Two-sided Dirac bounds for a muon bound to a hollow Ag nucleus

In the continuum in three dimensions (ħ = c = 1, unit mass), the radial Dirac equations are G′ + κG/r = (1 + E − V)F and F′ − κF/r = (1 − E + V)G, with V = −0.343/2.4 for r < 2.4 and −0.343/r beyond. This models a fixed nucleus with Z = 47, with rounded parameters and no other forces, and mc² is taken as 105.7 MeV. Bound the lowest level above −1 for κ = −1 (1s1/2), κ = −2 (2p3/2) and κ = 1 (2p1/2). Errors are relative to the binding energy 1 − E.

Bounds are rounded outwards (lower ones down, upper ones up). Errors come from the printed numbers.

Eliminating F shows that Q = ∫[(G′ + κG/r)²/(1 + E − V) + (1 − E + V)G²] dr vanishes on an eigenfunction. Its denominator is positive for E > −1, as V ≤ 0. Completing the square with any guess y(r) for −F/G gives Q ≥ ∫(1 + y²)(L − E)G² dr, where L = V + (1 − y² + y′ − 2κy/r)/(1 + y²). So E ≥ inf L. Since Q falls as E rises, any G with Q < 0 at a trial energy under 1 puts a level below it (Talman's minimax). Averages are taken in G². From a simple start, and with coefficients from convex optimization, each step adds the term that does best and can be rounded and proved in interval arithmetic, with near ties going to the shorter formula. A few of the others, picked by rank, are compared with it, using unrounded and uncertified optima. The tables give L at a few radii, the lower bound's error, and the time to round and prove it. Errors are measured from the middle of a validated node count's interval.

Take κ = −1 (1s1/2). As V ≥ −0.343/r, E ≥ √(1 − 0.343²) ≥ 0.9393 (36%).
1. With y = 0.17, L = V + (0.9711 + 0.34/r)/1.0289 ≥ 0.9385, tightest at r ≈ 2.4.
2. Adding r/√(4 + r²) removes 61% of the error. That gain would be 92% as large with r/(25 + r²) and 10% with e^(−0.2r). The constant drops out. With y = 0.16r/√(4 + r²), y′ + 2y/r = 0.32(6 + r²)/(4 + r²)^(3/2) and L ≥ 0.9488, tightest at r ≈ 2.4 and 12.
A node count gives 0.9554451 < E < 0.9554452.
step | L(1) | L(2.8) | L(5.2) | L(8.8) | L(20) | error | time
1 | 1.1314 | 0.9393 | 0.9414 | 0.9424 | 0.9432 | 38% | 20 ms
2 | 1.0462 | 0.9511 | 0.9502 | 0.9490 | 0.9490 | 15% | 60 ms
G = r e^(−0.24r) has ⟨V⟩ ≈ −0.071741 and ⟨0.24²/(1.9567 − V)⟩ ≈ 0.028406, whose sum is below −0.0433, so E ≤ 0.9567 (2.8%). G = r e^(−0.297√(r² + 9)) has ⟨V⟩ ≈ −0.07487702 and ⟨(0.297r/√(9 + r²))²/(1.955475 − V)⟩ ≈ 0.03035181, whose sum is below −0.044525, so E ≤ 0.955475 (0.067%). The Schrödinger equation gives about 0.955729, rest mass included, which these bounds exclude even without the node count.

Take κ = −2 (2p3/2). As V ≥ −0.343/r, E ≥ √(1 − (0.343/2)²) ≥ 0.985184 (0.44%).
1. With y = 0.0864, L = V + (0.99253504 + 0.3456/r)/1.00746496 ≥ 0.98518, tightest at r = ∞.
A node count gives 0.98524949 < E < 0.98524950.
step | L(4) | L(8.1) | L(14) | L(21) | L(30) | error | time
1 | 0.985191 | 0.985186 | 0.985184 | 0.985183 | 0.985182 | 0.47% | 7 ms
G = r² e^(−0.17r) has ⟨V⟩ ≈ −0.029091799 and ⟨0.17²/(1.9852562 − V)⟩ ≈ 0.014347984, whose sum is below −0.0147438, so E ≤ 0.9852562 (0.045%). G = r² e^(−0.174√(r² + 2.25)) has ⟨V⟩ ≈ −0.029472191 and ⟨(0.174r/√(2.25 + r²))²/(1.9852516 − V)⟩ ≈ 0.014723705, whose sum is below −0.0147484, so E ≤ 0.9852516 (0.014%).

Take κ = 1 (2p1/2).
1. With y = −1.4/r + 0.083, y′ − 2y/r = 4.2/r² − 0.166/r and L ≥ 0.98446, tightest at r ≈ 12.
2. Adding r/(25 + r²) removes 66% of the error. That gain would be 92% as large with r/√(100 + r²). With y = −1.383/r + 0.0872 − 0.093r/(25 + r²), y′ − 2y/r = 4.149/r² − 0.1744/r + 0.093(25 + 3r²)/(25 + r²)² and L ≥ 0.98475, tightest at r ≈ 22.
A node count gives 0.98490268 < E < 0.98490269.
step | L(3) | L(7.7) | L(13) | L(21) | L(30) | error | time
1 | 0.98760 | 0.98492 | 0.98447 | 0.98475 | 0.98506 | 2.9% | 70 ms
2 | 0.98619 | 0.98478 | 0.98477 | 0.98476 | 0.98476 | 1.0% | 0.3 s
G = r² e^(−0.18r) has ⟨V⟩ ≈ −0.03078843 and ⟨(3/r − 0.18)²/(1.984913 − V)⟩ ≈ 0.01570114, whose sum is below −0.015087, so E ≤ 0.984913 (0.068%). G = r^2.01 e^(−0.178r) has ⟨V⟩ ≈ −0.030300802 and ⟨(3.01/r − 0.178)²/(1.9849097 − V)⟩ ≈ 0.015210476, whose sum is below −0.0150903, so E ≤ 0.9849097 (0.046%).

Without the node counts, the best bounds above put E(−2) − E(−1) between 3.14 and 3.86 MeV, and E(1) − E(−2) between −0.054 and −0.028 MeV, which fixes the sign of this spin–orbit splitting.